Weighted clusters for the transverse-field Ising antiferromagnet on the triangle-decorated hexagonal close-packed lattice, J = (1, 1, 1, 1), h = 2

Spins 1/2 with Pauli matrices X, Y, Z sit on the infinite hexagonal close-packed lattice with an extra site joined to both ends of every bond. Its 3D cell has 14 sites (A1, A2, B1 to B6, C1 to C6), and A1(1,0,0) is A1 shifted by (1,0,0) cells. Each cell's 36 bonds form four symmetry classes:
class 1, J₁ = 1: A1–A1(1,0,0), A1–A1(0,1,0), A1–A1(1,1,0), A2–A2(1,0,0), A2–A2(0,1,0), A2–A2(1,1,0) (original bonds, making sheets)
class 2, J₂ = 1: A1–B1, A1–B1(1,1,0), A1–B5, A1–B5(1,0,0), A1–B6, A1–B6(0,−1,0), A2–B2, A2–B2(0,−1,0), A2–B3, A2–B3(−1,0,0), A2–B4, A2–B4(−1,−1,0) (making sheets)
class 3, J₃ = 1: A1–A2, A1–A2(−1,0,0), A1–A2(0,1,0), A1–A2(0,0,−1), A1–A2(−1,0,−1), A1–A2(0,1,−1) (original bonds, making a connected net)
class 4, J₄ = 1: A1–C1(−1,0,−1), A1–C2, A1–C3(0,1,−1), A1–C4(0,0,−1), A1–C5(−1,0,0), A1–C6, A2–C1, A2–C2(0,−1,0), A2–C3, A2–C4, A2–C5, A2–C6 (making a connected net)
H = Σ J ZᵢZⱼ − h Σ Xᵢ counts each bond once, with h = 2. Bound the ground-state energy per site, e.

Bounds are rounded outwards (lower ones down, upper ones up). Gaps and percentages come from the printed numbers.

Let z₁, z₂, z₃, z₄ be the means of ⟨ZZ⟩ over each class and x(A), x(B), x(C) those of ⟨X⟩ over each letter's sites. Then e = (3/7)z₁ + (6/7)z₂ + (3/7)z₃ + (6/7)z₄ − (2/7)x(A) − (6/7)x(B) − (6/7)x(C). A site's X term anticommutes with its half of its bonds, of norm 12 at an A site, 1 at a B site and 1 at a C site. Their squares add, so e ≥ −(1/7)√(2² + 12²) − (3/7)√(2² + 1²) − (3/7)√(2² + 1²) ≥ −3.6546.

Any state bounds e from above. These repeat a unit along the given cell vectors, perhaps with commuting or disjoint gates on top, so that interval arithmetic can evaluate them on the infinite lattice.
optimized unit | repeated by | e ≤
28 unentangled spins | (1,2,0) (1,0,0) (0,0,1) | −2.2783
28 spins with 72 commuting gates exp(−iθSᶻSᶻ), one a bond, in local axes | (1,2,0) (1,0,0) (0,0,1) | −2.2871
one 16-site and twelve 1-site clusters | (1,2,0) (1,0,0) (0,0,1) | −2.2812
one 16-site and twelve 1-site clusters joined by three 4-site gates | (1,2,0) (1,0,0) (0,0,1) | −2.2832

For Anderson's cluster bound, spread one cell's total couplings, 6 for z₁, 12 for z₂, 6 for z₃, 12 for z₄, −4 for x(A), −12 for x(B) and −12 for x(C), over the matching terms in a cluster, to make an operator W. Averaged over its symmetry copies, ⟨W⟩ = 14e in the ground state, so e ≥ λ/14 for its lowest eigenvalue λ. The weights can be tuned, and other terms added with weights that cancel over equivalent places, since neither changes that average. These are five of 37 clusters tried with tuned weights, each the best trade-off of bound and simplicity in its size range, except III, picked as a weaker contrast:
I, a class-4 bond with six of its 23 neighbours: A1, C1(−1,0,−1), A2(−1,0,−1), A2(−1,0,0), A1(−1,0,0), A1(−1,−1,0), B1, B5
II, A1 with eight of its 24 neighbours: A1, B1(1,1,0), A1(1,1,0), A1(0,1,0), B6, A2(0,1,0), A2(0,1,−1), C2, C3(0,1,−1)
III, a tetrahedron with six of its 67 neighbours: A1, A2, A2(−1,0,0), A2(0,1,0), C2, C6, C5(−1,0,0), B2, B3(−1,0,0), B4(−1,0,0)
IV, a tetrahedron with seven of its 67 neighbours: A1, A2, A2(−1,0,0), A2(0,1,0), A1(0,0,1), C2, C6, C5(−1,0,0), B2, B3(−1,0,0), B4(−1,0,0)
V, a triangle with ten of its 40 neighbours: A1, B1, A1(−1,−1,0), A1(−1,0,0), B5, B6(−1,−1,0), A2(−1,0,0), A2(−1,0,−1), C5(−1,0,0), C1(−1,0,−1), C2(−1,−1,0), C3(−1,0,−1), A1(0,−1,0)

The table has certified lower bounds on e, with the number of free weights in brackets. The gap is from a row's best bound to the best trial state's energy, relative to that energy's magnitude, 2.2871.
cluster | sites | bonds by class | equal weights | tuned weights | added pair terms | added three-site terms | gap | seconds
I | 8 | 3+4+6+2 | −2.4929 | −2.3759 (9) | −2.3726 (24) | −2.3712 (100) | 3.7% | 1
II | 9 | 3+4+6+4 | −2.4446 | −2.3676 (6) | −2.3657 (14) | −2.3652 (46) | 3.4% | 0.9
III | 10 | 3+6+3+6 | −2.3798 | −2.3798 (2) | −2.3798 (4) | −2.3798 (6) | 4.1% | 0.3
IV | 11 | 3+6+6+6 | −2.3873 | −2.3711 (4) | −2.3702 (11) | −2.3695 (41) | 3.6% | 2
V | 13 | 5+6+6+8 | −2.4648 | −2.3640 (10) | −2.3533 (37) | not run | 2.9% | 12
On V, tuned weights close 57% of the gap from −2.4648 and added pair terms 6.0%. The 9 sites of II beat the 10 of III by 0.0146.

Number the sites of II from 1 to 9. Each row's terms share its weight evenly.
for | terms | equal weight | mean in a ground state of that W | tuned weight
z₁ | 1–3, 1–4 | 4 | −0.472 | 5.44
z₁ | 3–4 | 2 | 0.065 | 0.56
z₂ | 1–2, 1–5 | 6 | −0.177 | 6.59
z₂ | 2–3, 4–5 | 6 | −0.167 | 5.41
z₃ | 1–6, 1–7 | 2 | 0.605 | 4.43
z₃ | 3–6, 3–7, 4–6, 4–7 | 4 | −0.467 | 1.57
z₄ | 1–8, 1–9 | 6 | −0.556 | 6.54
z₄ | 6–8, 7–9 | 6 | −0.550 | 5.46
x(A) | 1 | −0.8 | 0.506 | −3.58
x(A) | 3, 4 | −1.6 | 0.699 | 0
x(A) | 6, 7 | −1.6 | 0.634 | −0.42
x(B) | 2, 5 | −12 | 0.936 | −12
x(C) | 8, 9 | −12 | 0.778 | −12
Equal weights let z₃ be −0.467 on 3–6 but 0.605 on the equivalent 1–6. Tuning gives these two terms the weights 0.39 and 2.2, and both means become −0.228 in a mixture of the tuned W's lowest states. With these rounded weights, interval Cholesky factorization proves W ≥ −33.1506, so e ≥ −2.3679. The table's −2.3676 comes from a separate certificate, with the weights tuned to seven decimals.

That optimum still tells apart operators that the lattice makes equivalent. Added terms equalize the set below, the best of up to four tried, using one of the eight further free weights.
added terms | mean beforehand | weight
Y₁Y₈, Y₁Y₉ | 0.197 | −0.685
Y₆Y₈, Y₇Y₉ | 0.233 | 0.685
The 13 earlier weights are now 5.455, 0.545, 6.604, 5.396, 4.453, 1.547, 6.141, 5.859, −3.336, 0, −0.664, −12, −12. With this rounding, W ≥ −33.1336, so e ≥ −2.3667, a gain of 0.0012. The table's −2.3657 comes from a separate certificate, with all 14 free weights tuned to seven decimals.

The best lower bound is the table's entry for V with added pair terms, whose certificate isn't printed. So −2.3533 ≤ e ≤ −2.2871, which is 0.0088 to 0.0750 below the unentangled state's −2.2783.
uncertified mean | optimum of cluster V | best trial state | difference × coefficient in e
z₁ | −0.1557 | −0.2866 | −0.0561
z₂ | −0.2623 | −0.2207 | 0.0357
z₃ | −0.2267 | −0.2866 | −0.0257
z₄ | −0.2428 | −0.2207 | 0.0189
x(A) | 0.7001 | 0.3542 | 0.0988
x(B) | 0.9053 | 0.9111 | −0.0050
x(C) | 0.9105 | 0.9111 | −0.0005
The last column adds up to 0.0661, which differs from cluster V's gap of 0.0662 owing to rounding.

Retuning cluster II, without added terms, at other values of h gives these bounds, beside some of its uncertified means:
h | e ≥ | x(A) | x(B) | x(C)
0.5 | −1.1725 | 0.31 | 0.74 | 0.75
1 | −1.5353 | 0.47 | 0.81 | 0.82
1.5 | −1.9374 | 0.60 | 0.87 | 0.88
2.5 | −2.8166 | 0.77 | 0.94 | 0.94
3 | −3.2783 | 0.81 | 0.95 | 0.95
4 | −4.2247 | 0.87 | 0.97 | 0.97
Used as a trial state at another h, the original ground state has energy e + (−(1/7)x(A) − (3/7)x(B) − (3/7)x(C))(h − 2), which can't be below that row's bound. Since e ≤ −2.2871, h = 4 gives (1/7)x(A) + (3/7)x(B) + (3/7)x(C) ≤ (−4.2247 + 2.2871)/(−2) ≤ 0.969 and h = 1 gives (1/7)x(A) + (3/7)x(B) + (3/7)x(C) ≥ (−1.5353 + 2.2871)/1 ≥ 0.751.